Lower bounds from spin-reflection positivity for [6]radialene in the Hubbard model

The molecule is C₁₂H₁₂, with the SMILES C=C1C(=C)C(=C)C(=C)C(=C)C1=C. Its 12 carbons, numbered in that order, have one π orbital each, and the 12 bonds are 1–2–3–4, 5–6, 7–8, 9–10, 11–12, 2–11, 3–5, 5–7, 7–9 and 9–11. The Hamiltonian is H = −t Σ hᵢⱼ + U Σ nᵢ↑nᵢ↓, where hᵢⱼ = Σσ (c†ᵢσ cⱼσ + h.c.) hops along a bond. Here t = 1 and U = 2, so energies are in units of t.

E(M) is the lowest energy of this finite lattice model with 12 π electrons and Sᶻ = M, that is, with total spin at least M. We certify these energies and the spin gap.

Bounds are rounded outwards (lower ones down, upper ones up), unless marked ≈. Differences and percentages come from the printed numbers, and errors marked < are rounded up.

Atoms 1, 3, 6, 7, 10 and 11 form one sublattice, against six in the other, and we start from half the difference, M = 0. Exchange particles and holes for the down spins, with a sign on one sublattice. A state becomes a 924×924 matrix W, indexed by the occupations a of six up electrons and b of six down holes. H acts as L(W) = TW + WT + D∘W, where T is the spinless hopping, ∘ multiplies entries, and D(a, b) = 12 − 2a·b. The cross term is minus a Gram matrix.

Replacing a Hermitian W by |W| can't raise that term and changes no other, so some lowest state has W₀ ⪰ 0 (Lieb). If W ≻ 0 and L(W) ⪰ eW, then E(0) tr(W₀W) = tr(W₀L(W)) ≥ e tr(W₀W). This matrix form of Barta's bound needs only 924×924 factorizations for 853,776 amplitudes. The Hückel levels are ±2.414, ±1.618 (twice), ±0.618 (twice) and ±0.414. W = 1 has L(W) = 2T, so the lowest six give e ≈ 2×(−7.300) = −14.600. The best determinant found gives −8.79354 and a converged Lanczos vector −9.71099. Errors below are measured from the latter, as shares of the correlation energy between the two, 0.91745.

The matrix exp(−βT) is a projected spin-density-wave state, and multiplying its entries by exp(−gD), a Gutzwiller factor, keeps it positive. With tr W² = 1 and δ = 10⁻⁷ added to the diagonal, the largest e and the Rayleigh quotient bracket E(0) (a dash is below −100):

β | g = 0 | g = 0.05 | g = 0.1 | g = 0.2 | g = 0.3
0.3 | [−11.7, −5.9] | [−11.9, −5.6] | [−12.1, −5.2] | [−12.4, −4.5] | [−12.7, −3.8]
0.5 | [−10.71, −7.7] | [−11.0, −7.5] | [−11.2, −7.2] | [−11.6, −6.4] | [−11.9, −5.6]
0.7 | [−26, −8.5] | [−10.63, −8.4] | [−10.53, −8.3] | [−11.0, −7.7] | [−11.4, −6.9]
1.5 | [–, −9.02] | [−42, −9.27] | [−19.0, −9.41] | [−10.17, −9.38] | [−10.49, −8.97]
3 | [–, −8.74] | [−60, −9.12] | [−31, −9.39] | [−17.8, −9.59] | [−15.2, −9.38]
10 | [–, −8.6] | [–, −9.00] | [–, −9.29] | [−100, −9.53] | [−98, −9.36]

The best lower bound here, at β = 1.5 and g = 0.2, errs by 50%, and the best upper bound, at β = 3 and g = 0.2, by 13%. The latter state's own lower bound is worse than that of W = 1. Lanczos vectors grown from W = 1 needn't be positive, so δ is tuned for their lower bounds.

steps | least eigenvalue of W | δ | E(0) ≥ | error | E(0) ≤ | error
4 | −0.04 | 0.1 | −12.03 | 253% | −7.669 | 223%
8 | −0.01 | 0.1 | −10.45 | 81% | −9.342 | 40%
12 | −0.003 | 0.1 | −12.06 | 256% | −9.690 | 2.3%
16 | −5×10⁻⁴ | 0.003 | −10.68 | 106% | −9.71020 | 0.086%
24 | −2×10⁻⁶ | 10⁻⁴ | −9.759 | 5.2% | −9.71099 | <0.002%

After 65 Lanczos steps, W's eigenvalues begin 0.853, 0.272, 0.216, 0.216 and 0.149. With δ = 10⁻⁹ it proves −9.71100 ≤ E(0) ≤ −9.71099, in 9.0 s. Other sectors go the same way.

M | size of W | free electrons | E(M) ≥ | E(M) ≤ | E(M) − E(M − 1)
0 | 924 | −14.600 | −9.7110 | −9.7109 | –
1 | 792 | −13.772 | −9.1561 | −9.1560 | [0.5548, 0.5550]
2 | 495 | −12.536 | −8.4937 | −8.4936 | [0.6623, 0.6625]
3 | 220 | −11.300 | −7.7585 | −7.7584 | [0.7351, 0.7353]
4 | 66 | −8.064 | −5.5839 | −5.5838 | [2.1745, 2.1747]
5 | 12 | −4.828 | −3.2517 | −3.2515 | [2.3321, 2.3324]
6 | 1 | 0.000 | 0.0000 | 0.0000 | [3.2515, 3.2517]

So the ground state is a singlet, and the lowest state of higher spin is 0.5548 to 0.5550 above it, against 0.828 for free electrons.